OH⁸⁺ at a bond length of 1, lowest δ state: a two-sided bound from Temple's inequality, and the terms that raise the lower bound

An electron moves around two fixed nuclei on the z axis: A, of charge 8, at z = −0.5, and B, of charge 1, at z = 0.5. Its distances are a from A and b from B. E is the lowest level with angular momentum 2 about the z axis. In atomic units, without the constant Coulomb energy between A and B,
  H = −∇²/2 + V, with V = −8/a − 1/b.
The task is to bound E from both sides, without a basis set. Proved bounds are rounded outwards at each step, starting from unrounded values. The window and the final percentages come from the printed energies, and a number after “at most” is rounded up.

The configurations are |a − b| ≤ 1 ≤ a + b. Let c = (a² + b² − 1)/(2ab), the cosine of the angle between the directions to A and B. The lowest state is unique and has no nodes beyond those that its symmetry forces, so it is χ times a function of a and b, where χ = (x + iy)². As ∇²χ = 0, ∇²(χf) = χΔf, where Δf = ∇²f + 2∇χ·∇f/χ. Then
  |∇a|² = 1, |∇b|² = 1, ∇a·∇b = c, Δa = 6/a, Δb = 6/b.

Let E₁ be the next level among states of this form, or the start of their continuum if there is none. On these states (H − E)(H − E₁) ≥ 0, as no level lies between. For a trial state with mean ⟨H⟩ < E₁ and variance σ² = ⟨H²⟩ − ⟨H⟩², that gives
  ⟨H⟩ − σ²/(E₁ − ⟨H⟩) ≤ E ≤ ⟨H⟩ (Temple's inequality).
E₁ may be replaced by a proved lower bound that is still above ⟨H⟩, but not by a variational estimate, which is too high. So first bound E₁ from below.

Give the nuclei shares κ₁ and κ₂ of the kinetic energy, with κ₁ + κ₂ = 1. The two parts are hydrogen-like, with levels −32/(κ₁n²) and −1/(2κ₂n²) for n ≥ 3. At the best split, these add up to −(8/n₁ + 1/n₂)²/2. By Weyl's inequality, n₁ = n₂ = 3 bounds the lowest level, and n₁ = 4, n₂ = 3 the second. This proves E₁ ≥ −49/18 ≥ −2.73.

That argument ignores how much the two nuclei's lowest orbitals overlap. The Birman–Schwinger principle uses it. Let T = (k² − ∇²)/2. The eigenvalues of T⁻¹(1/a) are 1/(kn) for n ≥ 3, and the largest belongs to the Sturmian χ exp(−ka). So in the inner product ⟨f|T|g⟩,
  kT⁻¹(8/a + 1/b) ≤ 9/4 + (8Π₁ + Π₂)/12,
where Π₁ and Π₂ project on the two nuclei's Sturmians. Their overlap is O = (1 + w + 2w²/5 + w³/15) exp(−w), with w = k, so the second largest eigenvalue of 8Π₁ + Π₂ is Λ = 4.5 − √(12.25 + 8O²). At most one level lies below −k²/2 if 9/4 + Λ/12 ≤ k. Iterate, working from unrounded values and rounding k up:
  k | O | Λ | 9/4 + Λ/12
  2.34 | 0.6150 | 0.5916 | 2.2993
  2.3 | 0.6243 | 0.5798 | 2.2983
The condition holds at k = 2.3, which proves E₁ ≥ −2.65.

The better of these is E₁ ≥ −2.65. Now take ψ = χP exp(−S). For any function g,
  H(χg exp(−S)) = χ(Wg + ∇S·∇g − Δg/2) exp(−S), with W = V + ΔS/2 − |∇S|²/2.
The variance is the mean square of Hψ/ψ − ⟨H⟩, the deviation of the local energy. Each round shows how much of it lies in a few regions, but chooses its term by scanning a fixed list of 12 terms for P and 3 for S. A constant in a denominator is tried at two values, and the better is used. Terms are ranked by the lower bound that they give. The best term, one of the next four, the one with the lowest ⟨H⟩ and a few drawn at random are shortlisted and optimized more thoroughly, and the best of them is kept. A large variational calculation, which is no part of the proof, is done first to set the regions and the constants, to measure gains and to judge when to stop.
The tables below are only computed. Those of the shortlists use unrounded values, and leave out near-ties with the best. For each state that is kept, P is optimized again after S is rounded, and ⟨H⟩ and σ² are enclosed by quadrature with rigorous error bounds.

Start with S = 2.65a + 0.19b and P = 1. The local energy is
  W = −0.05/a − 0.43/b − 3.5293 − 0.5035c,
so its mean and variance follow from those of its terms, which are shown rounded:
  term | mean | covariances with the terms so far
  1/a | 0.9291473 | 0.1684
  1/b | 0.7023175 | 0.05146, 0.05441
  c | 0.7233783 | −0.05635, −0.04174, 0.04104
Then ⟨H⟩ ≈ −4.241975 and σ² ≤ 0.00219. Temple's correction is at most 0.00219/1.59 ≤ 0.00138, which proves −4.24336 ≤ E ≤ −4.24197.

Round 1. Of four regions, which may overlap, those with the most variance are:
  region | probability | share of σ² | mean deviation there
  a < 0.6 | 5% | 18% | 0.011
  b < 0.5 | under 0.5% | 13% | −0.39
  c < 0.4 | 7% | 28% | 0.023
With S = αa + βb, some shortlisted terms for P have these values of ∇S·∇g − Δg/2:
  g = (a − b)⁴: −12(a − b)³/a + 12(a − b)³/b + 12(a − b)²(c − 1) + 4α(1 − c)(a − b)³ + 4β(a − b)³(c − 1)
  g = 1/(5 + a + b): 3/(a(5 + a + b)²) + 3/(b(5 + a + b)²) − α(1 + c)/(5 + a + b)² − β(1 + c)/(5 + a + b)² − 2(1 + c)/(5 + a + b)³
  g = (a − b)²: −6(a − b)/a + 6(a − b)/b + 2(c − 1) + 2α(1 − c)(a − b) + 2β(a − b)(c − 1)
With all the parameters optimized again for each shortlisted term:
  term | its coefficient | ⟨H⟩ | σ² | lower bound
  (a − b)⁴ in P | 0.023 | −4.2420555 | 0.00155 | −4.243027
  1/(5 + a + b) in P | −1.5 | −4.2421996 | 0.00160 | −4.243204
  (a − b)² in P | 0.042 | −4.2421463 | 7.47×10⁻⁴ | −4.242615
Keep (a − b)² in P, although 1/(5 + a + b) in P gives a lower ⟨H⟩. Rounded, S = 2.61a + 0.225b and P = 1 + 0.04(a − b)².
Then ⟨H⟩ ≈ −4.2421324 and σ² ≤ 7.77×10⁻⁴. Temple's correction is at most 7.77×10⁻⁴/1.59 ≤ 4.89×10⁻⁴, which proves −4.242622 ≤ E ≤ −4.242132.

Round 2. Of four regions, which may overlap, those with the most variance are:
  region | probability | share of σ² | mean deviation there
  a < 0.6 | 5% | 10% | −0.009
  a > 2 | 7% | 32% | 0.057
  c < 0.4 | 7% | 9% | 0.003
With S = αa + βb, some shortlisted terms for P have these values of ∇S·∇g − Δg/2:
  g = a: −3/a + α + βc
  g = 1/(1 + a + b): 3/(a(1 + a + b)²) + 3/(b(1 + a + b)²) − α(1 + c)/(1 + a + b)² − β(1 + c)/(1 + a + b)² − 2(1 + c)/(1 + a + b)³
  g = a²: −7 + 2αa + 2βac
With all the parameters optimized again for each shortlisted term:
  term | its coefficient | ⟨H⟩ | σ² | lower bound
  a in P | 0.25 | −4.24238065 | 2.07×10⁻⁴ | −4.2425106
  1/(1 + a + b) in P | −0.16 | −4.24243278 | 4.42×10⁻⁵ | −4.2424606
  a² in P | −0.017 | −4.24234184 | 2.68×10⁻⁴ | −4.2425100
  (a − b)/(a + b) in P | 0.022 | −4.24219294 | 6.30×10⁻⁴ | −4.242589
Keep 1/(1 + a + b) in P. Rounded, S = 2.633a + 0.248b and P = 1 + 0.04(a − b)² − 0.16/(1 + a + b).
Then ⟨H⟩ ≈ −4.24243332 and σ² ≤ 4.40×10⁻⁵. Temple's correction is at most 4.40×10⁻⁵/1.59 ≤ 2.77×10⁻⁵, which proves −4.2424611 ≤ E ≤ −4.2424333.
In one more round, the computed lower bound comes within the search's tolerance of the large calculation's E, and the search stops without proving it.

The window is 2.8×10⁻⁵ wide, at most 6.6×10⁻⁶ of the binding energy below the continuum for this symmetry at 0. The large variational calculation gives E ≈ −4.2424409 and E₁ ≤ −2.5 (computed). So 73% of the window lies below E, and a better bound on E₁ could cut Temple's correction by at most 9%.